The dipole moment μ_z of cyclopentanone from density matrices under an energy cap

Cyclopentanone, C₅H₈O, has the SMILES O=C1CCCC1, whose order numbers its heavy atoms. The conformer taken has these (x, y, z) in Å and their images under (x, y) → (−x, −y): O1 (0, 0, 2.57), C2 (0, 0, 1.36), C3 (0.11, 1.24, 0.46), C4 (−0.24, 0.74, −0.95), H on C3 (−0.52, 2.05, 0.84), H on C3 (1.15, 1.59, 0.51), H on C4 (0.22, 1.33, −1.74), H on C4 (−1.33, 0.77, −1.10). Ĥ is the Coulomb Hamiltonian of 8 electrons (38 more are frozen) in 8 orbitals: 12a² 13a² 9b² 10b² of Hartree–Fock (RHF) in cc-pVDZ, and the lowest 4 of the 15 virtual combinations closest to the STO-3G space. Its rounded integrals define a finite-basis problem, not the continuum one. Energies are in mEh, with totals counted from E(RHF) = −268.884 Eh. The Fock levels are 12a −489, 13a −479 (45% on H), 9b −472 (48% on O1), 10b −390 (52% on O1), 11b 244 (59% on C2), 14a 521, 12b 526 (41% on H) and 13b 536 (26% on H). Percentages are uncertified weights of orbitals on atoms (all H together) and, below, of vectors in excitations i → a of the RHF determinant (only the largest are listed).

ψ is the lowest of 900 ¹A states (in C₂), and A is the dipole moment μ_z, Σqz over all charges q, about the centre of nuclear charge (in D). Operators are projected on these states. Enclose ⟨A⟩ in ψ by semidefinite programs over the 583 elements of the one- and two-electron density matrices, given the electron number N, the spin S and an upper bound U on the energy. Bounds are rounded outwards. Widths are taken from the printed bounds; other table entries, intermediate steps and diagnostics use unrounded values.

The one-electron matrix of A has the rounded eigenvalues −8.13, −5.67, −3.04, 1.05, 3.13, 4.74, 5.34, 6.46, and the frozen electrons add −2.82. Filling the unrounded ones from either end with 4 pairs gives A₋ = −34.4 ≤ A ≤ A₊ = 36.6. Shell by shell, RHF gives −2.821 (frozen electrons) + 2×5.327 (12a) + 2×4.779 (13a) − 2×5.298 (9b) − 2×5.067 (10b) ≈ −3.34. Every state has ⟨O†O⟩ ≥ 0 for O ~ aa (D), a†a† (Q) and a†a (G), and ⟨O†O + OO†⟩ ≥ 0 for aaa (T1) and a†aa (T2). For O ~ a†a that keep its spin and spatial symmetry, the eigenstate ψ also obeys 13 Brillouin equations ⟨[Ĥ, O]⟩ = 0 (B) and, being the lowest, stability, ⟨[O†, [Ĥ, O]]⟩ ≥ 0 (St). So ⟨A⟩ lies between the extremes of A over all density matrices that pass these tests and have ⟨Ĥ⟩ ≤ U; no gap is needed. With U = −16.52, from full CI, verified dual solutions give these intervals, whose widths are in units of 0.0981, the distance from RHF's −3.3379 to the uncertified true −3.2398:
conditions | largest block | seconds | energy ≥ | ⟨A⟩ | width
D and occupations ≤ 2 | 21 | 0.44 | −2179 | [−27.5, 13.6] | 420
DQ | 21 | 0.66 | −39 | [−5.1, −0.9] | 43
DQG | 34 | 1.8 | −18.6 | [−3.9, −2.6] | 13
DQG + B | 34 | 1.6 | −18.6 | [−3.31, −3.13] | 1.8
DQG + T1 + T2 | 260 | 89 | −16.546 | [−3.31, −3.17] | 1.4
DQG + T1 + T2 + B | 260 | 90 | −16.546 | [−3.248, −3.231] | 0.17

B removes 86% of the DQG width. It cannot raise the energy bound, since the relaxed set is closed under orbital rotations. T1 and T2 take the distance from that bound to U from 2.08 to 0.026, for which a square-root law predicts a width of 1.3×√(0.026/2.08) ≈ 0.15; it is 0.14. Keeping occupations between 0 and 2, DQG + B gives [−3.37, −3.10] without D, [−3.38, −3.09] without Q and [−3.7, −2.3] without G.

On states of this N and S, with the squares O†O sorted by O's spin, the DQG certificates read, with rounded multipliers, A + 3.9 ⪰ 0.147(U − Ĥ) + squares, whose mean in ψ includes 59% from singlet G, 24% from triplet G and 5.9% from singlet D; and −2.6 − A ⪰ 0.149(U − Ĥ) + squares, whose mean in ψ includes 58% from singlet G, 23% from triplet G and 6.5% from singlet D. DQG's extreme one-electron density matrices (uncertified) differ most in:
element | of A | at the minimum | in ψ | at the maximum
9b–11b | 2.5 | −0.037 | 0.014 | 0.061
12a–14a | 2.15 | −0.041 | −0.0005 | 0.035
10b–13b | 2.18 | −0.024 | 0.007 | 0.047
9b–12b | 0.82 | −0.012 | 0.0004 | 0.013
The minimum has |⟨[Ĥ, O]⟩| = 67 for the rotation of 9b into 11b, and a violated doublet T2 condition, led by a†(11b) a(11b) a(9b). The maximum has |⟨[Ĥ, O]⟩| = 65 for the rotation of 9b into 11b, and a violated doublet T2 condition, led by a†(11b) a(11b) a(9b).

Looser caps give these intervals, beside the extremes over genuine states under the same cap:
cap U | all ¹A states (uncertified) | DQG | DQG + B | DQG + B + St
none | – | [A₋, 36.6] | [−29.4, 32.3] | [−22.9, 19.8]
0 (RHF) | [−4.9, −1.5] | [−5.1, −1.3] | [−3.63, −2.84] | [−3.63, −2.84]
−16.3 (CISD) | [−3.44, −3.04] | [−3.9, −2.5] | [−3.31, −3.13] | [−3.31, −3.13]
−16.52 (full CI) | [−3.264, −3.216] | [−3.9, −2.6] | [−3.31, −3.13] | [−3.31, −3.13]

Under the RHF and CISD caps, DQG + B gives a narrower interval than perfect knowledge of which density matrices belong to states would. With no cap, B and St leave 60% of DQG's interval, and B alone 87%. The RHF value, −3.3379, is first excluded by DQG + B, and DQG + T1 + T2 + B proves that correlation in this space raises ⟨A⟩ by 0.089 to 0.107 D. ⟨A⟩ is negative, as DQ is the first to prove.